Three strictly correlated electrons in a dot of 12 squares

In the continuous plane, the density ρ is constant on unit squares, listed with their lowest corners: A (2,0) 0.2, B (3,0) 0.15, C (4,0) 0.1, D (2,1) 0.45, E (3,1) 0.35, F (4,1) 0.15, G (1,2) 0.35, H (2,2) 0.5, J (1,3) 0.25, K (2,3) 0.35, L (0,4) 0.05, M (1,4) 0.1. Pairs at distance d repel with w = 1/√(d² + 1). V is the least mean repulsion of any plan, a joint distribution of the 3 positions with density ρ.

Bounds on V are rounded outwards (lower ones down, upper ones up), and the constant κ is rounded up. Gaps come from the printed numbers.

With ∫rρ = (7.7, 6.55) and ∫r²ρ = 40.60, the mean d² of a pair is at most (40.60 − 102.19/3) ≈ 6.54, which would need a fixed centre of mass. As w is falling and convex in d², V ≥ 1.092.

A plan on cell centres becomes a continuous one, with the same distances, when all particles slide together across their cells. This one gives V ≤ 1.347:
probability | cells | d² | repulsion, rounded
0.1 | AHJ | 4, 10, 2 | 0.447 + 0.302 + 0.577 = 1.326
0.1 | AHM | 4, 17, 5 | 0.447 + 0.236 + 0.408 = 1.091
0.15 | BGH | 8, 5, 1 | 0.333 + 0.408 + 0.707 = 1.448
0.1 | CDK | 5, 13, 4 | 0.408 + 0.267 + 0.447 = 1.122
0.15 | DEJ | 1, 5, 8 | 0.707 + 0.408 + 0.333 = 1.448
0.15 | DFK | 4, 4, 8 | 0.447 + 0.447 + 0.333 = 1.227
0.05 | DHL | 1, 13, 8 | 0.707 + 0.267 + 0.333 = 1.307
0.1 | EGH | 5, 2, 1 | 0.408 + 0.577 + 0.707 = 1.692
0.1 | EGK | 5, 5, 2 | 0.408 + 0.408 + 0.577 = 1.393

For a lower bound, take any plan and round each coordinate up or down at random, independently and without bias, to a mesh of spacing h. That adds a variance of h²/6 on average, so if w″ ≤ κ the repulsion rises by at most κh²/6 for each pair and axis, or κh² in all. Here w″ peaks at d² = 1.5, and κ = 0.203 suffices. Whatever the plan, each cell's weight goes equally to its corners, giving node occupations m. So for any potential u on the nodes, the rounded plan costs at least the mesh bound, Σmu + min(repulsion − Σu), minimized over all their configurations. For h = 1, with an optimal u rounded:
y = 0, x = 2, 3, 4, 5: m = 0.05, 0.0875, 0.0625, 0.025; u = 0.188, 0.212, 0.139, 0.026
y = 1, x = 2, 3, 4, 5: m = 0.1625, 0.2875, 0.1875, 0.0625; u = 0.425, 0.471, 0.287, 0.139
y = 2, x = 1, 2, 3, 4, 5: m = 0.0875, 0.325, 0.325, 0.125, 0.0375; u = 0.361, 0.612, 0.647, 0.372, 0.158
y = 3, x = 1, 2, 3: m = 0.15, 0.3625, 0.2125; u = 0.325, 0.547, 0.512
y = 4, x = 0, 1, 2, 3: m = 0.0125, 0.1, 0.175, 0.0875; u = 0.076, 0.22, 0.305, 0.3
y = 5, x = 0, 1, 2: m = 0.0125, 0.0375, 0.025; u = 0, 0.076, 0.122
Rounded down, Σmu is 1.2617 and the minimum is −0.0819, with particles at (2, 2), (4, 2) and (1, 5).

Finer meshes, with upper bounds from sliding plans across cells of side h (the best of which stands for V in gap/V), give
h | nodes | mesh bound | κh², rounded up | V ≥ | V ≤ | gap/V | time
1 | 23 | 1.179 | 0.203 | 0.976 | 1.347 | 30% | 0.02 s
1/2 | 69 | 1.229 | 0.051 | 1.178 | 1.266 | 7.0% | 0.08 s
1/3 | 139 | 1.238 | 0.023 | 1.215 | 1.255 | 3.2% | 0.4 s
1/4 | 233 | 1.2419 | 0.0127 | 1.2292 | 1.2506 | 1.7% | 1 s
1/6 | 493 | 1.2442 | 0.0057 | 1.2385 | 1.2483 | 0.79% | 13 s

Averages over the finest plan (uncertified):
one electron in | the others' centre | nearest neighbour
A, around (2.5, 0.5) | (2.3, 2.7) | 2.0
B, around (3.5, 0.5) | (2.1, 2.9) | 2.0
C, around (4.5, 0.5) | (2.3, 2.4) | 2.3
D, around (2.5, 1.5) | (2.8, 2.5) | 1.7
E, around (3.5, 1.5) | (2.0, 2.7) | 1.8
F, around (4.5, 1.5) | (2.3, 2.2) | 2.2
G, around (1.5, 2.5) | (3.1, 2.0) | 1.7
H, around (2.5, 2.5) | (2.4, 2.1) | 1.7
J, around (1.5, 3.5) | (3.0, 1.4) | 1.8
K, around (2.5, 3.5) | (2.8, 1.6) | 1.8
L, around (0.5, 4.5) | (2.6, 2.0) | 2.7
M, around (1.5, 4.5) | (2.7, 1.9) | 2.3